Casimir bounds for a Heisenberg magnet on an infinite decorated chain of four sites per cell

Site i has spin sᵢ and spin vector Sᵢ (ħ = 1). H is the sum of h over all shifts of the site numbers by multiples of 4. Enclose the ground-state energy per cell, e₀, for
  (a) h = S₁·S₃ + 2S₂·S₃ + 2S₂·S₄ + 2S₂·S₆, with all spins 3/2
  (b) h = S₁·S₃ + S₂·S₃ + S₂·S₄ + S₂·S₆, with spin 1 on site 1; 3/2 on sites 2 and 3; 2 on site 4
  (c) h = 2S₁·S₃ + S₂·S₃ + S₂·S₄ + S₂·S₆, with all spins 1/2
  (d) h = S₁·S₃ + 2S₂·S₃ + S₂·S₄ + S₂·S₆, with spin 3/2 on sites 1, 3 and 4; 2 on site 2

Bounds are rounded outwards (lower ones down, upper ones up). Percentages come from the rounded numbers as printed.

(a) Giving each term its own lowest eigenvalue, e₀ ≥ −105/4. Larger blocks can do better, and the addition of angular momenta solves some of them. Translates of a term count as the same term.

If the spins of two groups of sites add up to p ≥ q, the scalar product of their spin vectors is at least −q(p + 1). Allowing stars (a site with some of its neighbours), write h as the sum of the left sides in
  S₂·S₄ ≥ −(3/2)·(5/2) = −15/4
  S₆·(S₂ + S₇ + S₈ + S₁₀) ≥ −(3/2)·7 = −21/2
  S₃·(S₁ + S₂) ≥ −(3/2)·4 = −6
The shared terms add up: 1 + 1 = 2 for S₂·S₄, S₂·S₃; 1·2 = 2 for S₂·S₆. So e₀ ≥ −81/4 = −20.25.

For an upper bound, take coherent spins in a plane, with sites 1 to 4 at 0°, 0°, 180°, 180°, turning by 180° per cell. Each bond gives its coupling times sᵢsⱼ times a cosine. Leaving out any zeros, ⟨h⟩ = (9/4)·(−1) + (9/2)·(−1) + (9/2)·(−1) + (9/2)·(−1) = −63/4 = −15.75.

Hence −20.25 ≤ e₀ ≤ −15.75, a gap of 29% of the trial energy's depth below the spectrum's mean (at 0).

(b) Term by term, e₀ ≥ −29/2.

Allowing stars, write h as the sum of the left sides in
  S₁·S₃ ≥ −1·(5/2) = −5/2
  (1/2)S₂·(S₃ + S₄) ≥ −(1/2)·(3/2)·(9/2) = −27/8
  (1/2)S₆·(S₂ + S₇ + S₈ + S₁₀) ≥ −(1/2)·(3/2)·(15/2) = −45/8
Here 1/2 + 1/2 = 1 for S₂·S₃, S₂·S₄; (1/2)·2 = 1 for S₂·S₆. So e₀ ≥ −23/2 = −11.5.

For an upper bound, take the state, repeated every eight sites, with
  S₃ and S₁ coupled to spin 1/2 up, with scalar product −5/2 and ⟨S₁ᶻ⟩ = −1/3, ⟨S₃ᶻ⟩ = 5/6
  S₂ᶻ = S₇ᶻ = −3/2, S₄ᶻ = 2, S₅ᶻ = 1, S₆ᶻ = 3/2, S₈ᶻ = −2
The moments follow from a rule: if spins p and q are coupled to total spin S with Sᶻ = S, the first has the mean z component [S(S+1) + p(p+1) − q(q+1)]/(2S + 2). A bond between separate factors of the state gives ⟨Sᵢᶻ⟩⟨Sⱼᶻ⟩. Two cells give e₀ ≤ [−5/2 + (−3/2)·(5/6) + (−3/2)·2 + (−3/2)·(3/2) − 3/2 + (3/2)·(−3/2) + (3/2)·(−2) + (3/2)·(−3/2)]/2 = −9.

Hence −11.5 ≤ e₀ ≤ −9, a gap of 28% of the trial energy's depth below the spectrum's mean (at 0).

(c) Term by term, e₀ ≥ −15/4.

Allowing stars, write h as the sum of the left sides in
  (3/2)S₁·S₃ ≥ −(3/2)·(1/2)·(3/2) = −9/8
  (1/2)S₂·S₄ ≥ −(1/2)·(1/2)·(3/2) = −3/8
  (1/2)S₆·(S₂ + S₇ + S₈ + S₁₀) ≥ −(1/2)·(1/2)·3 = −3/4
  (1/2)S₃·(S₁ + S₂) ≥ −(1/2)·(1/2)·2 = −1/2
Here 3/2 + 1/2 = 2 for S₁·S₃; 1/2 + 1/2 = 1 for S₂·S₄, S₂·S₃; (1/2)·2 = 1 for S₂·S₆. So e₀ ≥ −11/4 = −2.75.

For an upper bound, take the state, repeated every four sites, with
  the singlets S₁·S₃ = S₂·S₄ = −3/4
This gives ⟨h⟩ = 2·(−3/4) − 3/4 = −9/4 = −2.25.

Hence −2.75 ≤ e₀ ≤ −2.25, a gap of 22% of the trial energy's depth below the spectrum's mean (at 0). A ring of 12 sites gives −2.402 (uncertified).

(d) Term by term, e₀ ≥ −93/4.

Allowing stars, write h as the sum of the left sides in
  (1/2)S₂·(S₃ + S₄) ≥ −(1/2)·2·4 = −4
  (1/2)S₆·(S₂ + S₇ + S₈ + S₁₀) ≥ −(1/2)·2·8 = −8
  S₃·(S₁ + S₂) ≥ −(3/2)·(9/2) = −27/4
Here 1/2 + 1/2 + 1 = 2 for S₂·S₃; 1/2 + 1/2 = 1 for S₂·S₄; (1/2)·2 = 1 for S₂·S₆. So e₀ ≥ −75/4 = −18.75.

For an upper bound, take the state, repeated every eight sites, with
  S₇ and S₅ + S₆ (spin 7/2) coupled to spin 2 up, with scalar product −27/4 and ⟨S₅ᶻ⟩ = 9/7, ⟨S₆ᶻ⟩ = 12/7, ⟨S₇ᶻ⟩ = −1
  S₁ᶻ = S₈ᶻ = −3/2, S₂ᶻ = −2, S₃ᶻ = S₄ᶻ = 3/2
In a group of sites at its largest spin p, Sᵢ acts as sᵢ/p times the group's spin, and an inner bond gives sᵢsⱼ. Two cells give e₀ ≤ [(−3/2)·(3/2) + 2·(−2)·(3/2) + (−2)·(3/2) + (−2)·(12/7) − 81/28 + 2·(−27/7) + (12/7)·(−3/2) + (12/7)·(−2)]/2 = −219/14 ≤ −15.6428.

Hence −18.75 ≤ e₀ ≤ −15.6428, a gap of 20% of the trial energy's depth below the spectrum's mean (at 0).